Blume–Emery–Griffiths model on the triangular bilayer, with J₁, J₁′, J₂, J₃, K₁ and D

The infinite triangular bilayer consists of the integer points (x, y, z) with z = 0 or 1, with metric R² = x² + xy + y² + z². Each site has a spin S = 0 or ±1, and H = Σ J SᵢSⱼ + Σ K Sᵢ²Sⱼ² + Σ D Sᵢ², counting each pair once, with couplings labelled by symmetry class.

class | R² | example | pairs per site
1 | 1 | (0,0,0) to (1,0,0), Δz = 0 | 3
1′ | 1 | (0,0,0) to (0,0,1), Δz = ±1 | 1/2
2 | 2 | (0,0,0) to (1,0,1) | 3
3 | 3 | (0,0,0) to (1,1,0) | 3

Bound the ground-state energy per site, E₀, for (J₁, J₁′, J₂, J₃, K₁, D) = (3, −2, 1, −1, 2, 1), (−4, 3, 1, 1, 3, 4), (5, 3, 2, 2, 4, 1) and (10, 10, 5, 2, 2, 10).

With spatial averages Q = ⟨S²⟩, C = ⟨SᵢSⱼ⟩ and X = ⟨Sᵢ²Sⱼ²⟩, the energy per site is E = 3J₁C₁ + (1/2)J₁′C₁′ + 3J₂C₂ + 3J₃C₃ + 3K₁X₁ + DQ. An inequality that holds in every state of a small cluster can be averaged over all the cluster's symmetry images. That makes it a linear constraint on these moments in any configuration, periodic or not. Below, a, b, c, … are the values on a cluster's sites, in order, and brackets give the classes of their pairs. Each step adds a constraint that the last optimum violates, and minimizes E again. The steps were picked from a wider search, with the final certificate known.

For (3, −2, 1, −1, 2, 1), E = Q + 9C₁ − C₁′ + 3C₂ − 3C₃ + 6X₁. Term by term, E ≥ −16 at the moments (Q, C₁, C₁′, C₂, C₃, X₁) = (0, −1, 1, −1, 1, 0).
On the pair a (0,0,0), b (0,0,1) [in class 1′], the integer N = a−b has ⟨N⟩ = 0 and ⟨N²⟩ = 2Q − 2C₁′, so N(N−1) ≥ 0 gives L₁ = Q − C₁′ ≥ 0. It was −1 at the last optimum; now linear programming gives E ≥ −15 at (0, −1, 0, −1, 1, 0).
On (0,0,0), (1,1,0) [in class 3], (a−b)(a−b−1) ≥ 0 gives L₂ = Q − C₃ ≥ 0. It was −1, but (1, −1, 1, −1, 1, 0) still reaches −15.
On (0,0,0), (1,0,0) [in class 1], ab + a²b² ≥ 0 in all 3² states, so L₃ = C₁ + X₁ ≥ 0. It was −1; now E ≥ −9 at (1, −1, 1, −1, 1, 1).
On the triangle a (0,0,0), b (0,1,0), c (1,0,1) [ab in class 1; ac, bc in 2], a² + b² + ab + ac + bc − a²b² ≥ 0 in all 3³ states, so L₄ = 2Q + C₁ + 2C₂ − X₁ ≥ 0. It was −2; now E ≥ −6 at (1, −1, 1, 0, 1, 1).
On (0,0,0), (1,0,0), (0,1,0) [all pairs in class 1], 2a² + 2b² + 2c² + 3ab + 3ac + 3bc − a²b² − a²c² − b²c² ≥ 0 in all 3³ states, so L₅ = 2Q + 3C₁ − X₁ ≥ 0. It was −2, but (1, −1/2, 1, −1/2, 1, 1/2) still reaches −6.
On the sites of L₃, −a² − b² + a²b² ≥ −1 in all 3² states, so L₆ = 1 − 2Q + X₁ ≥ 0. It was −1/2; now E ≥ −4 at (2/3, −1/3, 2/3, −1/3, 2/3, 1/3).
The certificate is E + 4 = L₁ + 3L₂ + (9/2)L₃ + (3/2)L₄ + L₅ + 4L₆, in which no term is negative. From above, a search of periodic cells suggests S = −1 where x − y ≡ 0 mod 3; S = +1 for 1; otherwise S = 0 (6-site cell). Per cell SᵢSⱼ sums to −6 over 18, 2 over 3, −6 over 18 and 12 over 18 pairs, which matches the optimum, so E₀ = −4.
Relative to the ordering energy (a uniformly random configuration’s energy minus this one’s), 10/3 + 4 = 22/3, the gap went 164%, 150%, 150%, 68%, 27%, 27%, 0, and dropping one constraint reopens it to 4.5% (L₁), 14% (L₂), 20% (L₃), 27% (L₄), 27% (L₅) or 27% (L₆). For general couplings the multipliers are −J₁′/2 on L₁, −3J₃ on L₂, (J₁′ + 6J₃ + 12K₁ + 2D)/4 on L₃, 3J₂/2 on L₄, (12J₁ − J₁′ − 6J₂ − 6J₃ − 12K₁ − 2D)/12 on L₅ and (3J₁ − J₁′ + 3J₂ − 6J₃ − 3K₁ − 2D)/3 on L₆. Varying J₁′ alone, the proof holds for −20 ≤ J₁′ ≤ 0. Below −20 the structure is beaten by S = +1 where x − y ≡ 0 mod 3; otherwise S = −1 (6-site cell), with moments (1, −1/3, 1, −1/3, 1, 1).

For (−4, 3, 1, 1, 3, 4), E = 4Q − 12C₁ + (3/2)C₁′ + 3C₂ + 3C₃ + 9X₁. With L₁ to L₆, E ≥ −18 at (0, 1, −1, −1/2, −1, 0).
On the sites of L₃, (a−b)(a−b−1) ≥ 0 gives L₇ = Q − C₁ ≥ 0. It was −1; now E ≥ −43/4 at (1/2, 1/2, −1, −3/4, −1, 0).
On the sites of L₃, −ab + a²b² ≥ 0 in all 3² states, so L₈ = −C₁ + X₁ ≥ 0. It was −1/2; now E ≥ −13/2 at (1, 1, −1, −1, −1, 1).
On the tetrahedron a (1,−1,0), b (−1,0,0), c (0,1,0), d (0,0,1), add these lines, whose means follow the arrows:
  2d² + a² + b² + c² → 5Q
  3(ad + bd + cd) → 9C₂
  2(ab + ac + bc) → 6C₃
Over 3⁴ states the least sum is 0, so L₉ = 5Q + 9C₂ + 6C₃ ≥ 0. It was −10; now E ≥ −19/6 at (1, 1, −1, 1/9, −1, 1).
On the centred triangle a (1,−1,0), b (−1,0,0), c (0,0,0), d (0,1,0), add:
  6c² + a² + b² + d² → 9Q
  −4(ac + bc + cd) → −12C₁
  2(ab + ad + bd) → 6C₃
  −(a²c² + b²c² + c²d²) → −3X₁
Over 3⁴ states the least sum is 0, so L₁₀ = 3Q − 4C₁ + 2C₃ − X₁ ≥ 0. It was −4; now E ≥ −3/2 at (0, 0, −1, 0, 0, 0).
On the sites of L₁, a² + b² + 2ab ≥ 0 in all 3² states, so L₁₁ = Q + C₁′ ≥ 0. It was −1; now E ≥ −33/34 at (15/17, 13/17, −15/17, −15/17, 10/17, 13/17).
On the tetrahedron a (0,0,0), b (1,1,0), c (1,0,1), d (0,1,1), add:
  2(a² + b²) + c² + d² → 6Q
  2cd → 2C₁
  3(ac + ad + bc + bd) → 12C₂
  4ab → 4C₃
Over 3⁴ states the least sum is 0, so L₁₂ = 3Q + C₁ + 6C₂ + 2C₃ ≥ 0. It was −12/17; now E ≥ −3/4 at (3/4, 1/2, −3/4, −1/2, 1/8, 1/2).
On the rhombus a (0,0,0), b (1,0,0), c (0,1,0), d (1,1,0), add:
  −2(a² + d²) − 4(b² + c²) → −12Q
  bc − 2(ab + ac + bd + cd) → −7C₁
  2ad → 2C₃
  3b²c² + 2(a²b² + a²c² + b²d² + c²d²) → 11X₁
Over 3⁴ states the least sum is −6, so L₁₃ = 6 − 12Q − 7C₁ + 2C₃ + 11X₁ ≥ 0. It was −3/4; now E ≥ −2/3 at (2/3, 4/9, −2/3, −4/9, 1/9, 4/9).
The certificate is E + 2/3 = (205/24)L₈ + (1/12)L₉ + (55/72)L₁₀ + (3/2)L₁₁ + (3/8)L₁₂ + (1/9)L₁₃. Take S = −1 where y + 3z ≡ 0, 1 mod 6; S = +1 for 3, 4; otherwise S = 0 (12-site cell). Per cell SᵢSⱼ sums to 16 over 36, −4 over 6, −16 over 36 and 4 over 36 pairs, which matches the optimum, so E₀ = −2/3.
Relative to the ordering energy, 20/3 + 2/3 = 22/3, the gap went 236%, 138%, 80%, 34%, 11%, 4.1%, 1.1%, 0, and dropping one constraint reopens it to 39% (L₈), 1.8% (L₉), 19% (L₁₀), 11% (L₁₁), 3.4% (L₁₂) or 1.1% (L₁₃). The simpler choice of S = −1 where z ≡ 0 mod 2; otherwise S = +1 (2-site cell) has moments (1, 1, −1, −1, 1, 1), so the certificate's nonzero term is L₉ = 2, and it lies (1/12)·2 = 1/6 above the lower bound.

For (5, 3, 2, 2, 4, 1), E = Q + 15C₁ + (3/2)C₁′ + 6C₂ + 6C₃ + 12X₁. With L₁ to L₁₃, E ≥ −50/9 at (2/3, −1/3, −2/3, 8/27, −1, 1/3).
On the sites of L₂, a² + b² + 2ab ≥ 0 in all 3² states, so L₁₄ = Q + C₃ ≥ 0. It was −1/3; now E ≥ −44/9 at (2/3, −1/3, −2/3, 2/27, −2/3, 1/3).
On a (1,−1,0), b (−1,0,0), c (0,0,0), d (0,1,0), e (0,0,1), add:
  a² + b² + d² + e² → 4Q
  ac + bc + cd → 3C₁
  ce → C₁′
  2(ae + be + de) → 6C₂
  2(ab + ad + bd) → 6C₃
Over 3⁵ states the least sum is 0, so L₁₅ = 4Q + 3C₁ + C₁′ + 6C₂ + 6C₃ ≥ 0. It was −23/9; now E ≥ −7/3 at (2/3, −1/3, −2/3, −1/3, 1/6, 1/3).
On a (0,0,0), b (1,0,0), c (0,1,0), d (1,1,0), e (1,0,1), f (0,1,1), add:
  2(a² + b² + c² + d²) → 8Q
  4(ab + ac + bc + bd + cd) + ef → 21C₁
  2(be + cf) → 4C₁′
  2(ae + af + bf + ce + de + df) → 12C₂
  4ad → 4C₃
  e²f² → X₁
Over 3⁶ states the least sum is 0, so L₁₆ = 8Q + 21C₁ + 4C₁′ + 12C₂ + 4C₃ + X₁ ≥ 0. It was −22/3; now E ≥ −49/22 at (7/11, −3/11, −7/11, 5/11, −7/11, 3/11).
On the sites of L₅, −a² − b² − c² + a²b² + a²c² + b²c² ≥ −1 in all 3³ states, so L₁₇ = 1 − 3Q + 3X₁ ≥ 0. It was −1/11; now E ≥ −13/6 at (2/3, −1/3, −1/3, 4/9, −2/3, 1/3).
On a (1,−1,0), b (0,0,0), c (1,0,0), d (2,0,0), e (0,1,0), add:
  −2(b² + c²) → −4Q
  ac + cd + ce → 3C₁
  2(ad + ae + de) → 6C₃
  2(a²b² + b²c² + b²e²) + a²c² + c²d² + c²e² → 9X₁
Over 3⁵ states the least sum is −2, so L₁₈ = 2 − 4Q + 3C₁ + 6C₃ + 9X₁ ≥ 0. It was −8/3; now E ≥ −5/4 at (1/2, −1/6, 1/2, −1/6, −1/6, 1/6).
The certificate is E + 5/4 = (271/40)L₃ + (1/20)L₁₂ + (2/5)L₁₅ + (11/40)L₁₆ + (9/20)L₁₇ + (2/5)L₁₈. Take S = −1 at (0,0,0), (0,0,1); S = +1 at (0,1,0), (0,1,1); otherwise S = 0, with periods (2,0,0), (0,2,0) (8-site cell). Per cell SᵢSⱼ sums to −4 over 24, 2 over 4, −4 over 24 and −4 over 24 pairs, which matches the optimum, so E₀ = −5/4.
Relative to the ordering energy, 6 + 5/4 = 29/4, the gap went 59%, 50%, 15%, 13%, 13%, 0, and dropping one constraint reopens it to 13% (L₃), 1.1% (L₁₅), 15% (L₁₆), 1.7% (L₁₇) or 13% (L₁₈). Dropping just L₁₂ costs nothing. The simpler choice of S = 0 everywhere has moments (0, 0, 0, 0, 0, 0), so the certificate's nonzero terms are L₁₇ = 1 and L₁₈ = 2, and it lies (9/20)·1 + (2/5)·2 = 5/4 above the lower bound.

For (10, 10, 5, 2, 2, 10), E = 10Q + 30C₁ + 5C₁′ + 15C₂ + 6C₃ + 6X₁. With L₁ to L₁₈, E ≥ −2/13 at (7/26, −3/26, −7/26, 5/26, −7/26, 3/26).
On the sites of L₁₅, add:
  a² + b² + c² + d² → 4Q
  2(ac + bc + cd) → 6C₁
  ce → C₁′
  ae + be + de → 3C₂
  2(ab + ad + bd) → 6C₃
Over 3⁵ states the least sum is 0, so L₁₉ = 4Q + 6C₁ + C₁′ + 3C₂ + 6C₃ ≥ 0. It was −12/13; now E ≥ −2/19 at (13/38, −1/38, −13/38, −1/38, −5/38, 1/38).
On a (1,−1,0), b (−1,0,0), c (0,0,0), d (1,0,0), e (2,0,0), f (0,1,0), g (0,0,1), k (1,0,1), add:
  4(a² + f²) + 2(c² + d²) + b² + e² + g² + k² → 16Q
  4(ac + ad + cf + df) + 3cd + 2(bc + de) + gk → 24C₁
  3(cg + dk) → 6C₁′
  3(ag + ak + fg + fk) + 2(bg + ck + dg + ek) → 20C₂
  8af + 3(ab + ae + bf + ef) → 20C₃
  b²c² + d²e² + g²k² − c²d² → 2X₁
Over 3⁸ states the least sum is 0, so L₂₀ = 8Q + 12C₁ + 3C₁′ + 10C₂ + 10C₃ + X₁ ≥ 0. It was −3/19; now E ≥ −2/23 at (17/46, −5/138, −17/46, −1/46, −17/138, 5/138).
On a (1,−1,0), b (2,−1,0), c (0,0,0), d (1,0,0), e (2,0,0), f (0,1,0), g (1,1,0), k (0,0,1), l (1,0,1), add:
  4c² + 2(a² + d² + e² + f²) → 12Q
  8(ad + cd + df) + 5(ac + cf) + 4(bd + de + dg) + 2kl + be + eg → 50C₁
  6dl + 4ck → 10C₁′
  4(ak + al + cl + dk + fk + fl) + 2(bl + el + gl) → 30C₂
  8af + 4(ae + bc + bg + cg + ef) → 28C₃
  2(a²b² + a²d² + b²d² + d²f² + d²g² + f²g² + k²l²) + a²c² + b²e² + c²f² + e²g² → 18X₁
Over 3⁹ states the least sum is −4, so L₂₁ = 2 + 6Q + 25C₁ + 5C₁′ + 15C₂ + 14C₃ + 9X₁ ≥ 0. It was −6/23; now E ≥ −2/25 at (8/25, 0, −8/25, −2/25, −2/25, 0).
On a cluster of 9 sites, optimized weights (not listed), checked on all 3⁹ states, give L₂₂ = 4 + 20Q + 63C₁ + 20C₁′ + 48C₂ + 28C₃ + 21X₁ ≥ 0. It was −52/25; now E ≥ −50/739 at (257/739, −44/739, −104/739, −32/739, −94/739, 44/739).
The certificate is E + 50/739 = (3299/739)L₃ + (820/739)L₁₆ + (14/739)L₁₉ + (72/739)L₂₀ + (13/739)L₂₁ + (6/739)L₂₂. Take S = 0 everywhere. Per cell SᵢSⱼ sums to 0 over 6, 0 over 1, 0 over 6 and 0 over 6 pairs, and the moments are (0, 0, 0, 0, 0, 0), so −50/739 ≤ E₀ ≤ 0. The gap, (13/739)·2 + (6/739)·4 = 50/739, comes from L₂₁ = 2 and L₂₂ = 4. The search did not close it.
Relative to the ordering energy, 28/3, the gap went 1.6%, 1.1%, 0.93%, 0.86%, 0.72%, and dropping one constraint widens it to 8.9% (L₃), 41% (L₁₆), 0.77% (L₁₉), 0.76% (L₂₀), 0.77% (L₂₁) or 0.86% (L₂₂).

The searches whose results were kept took 1 s.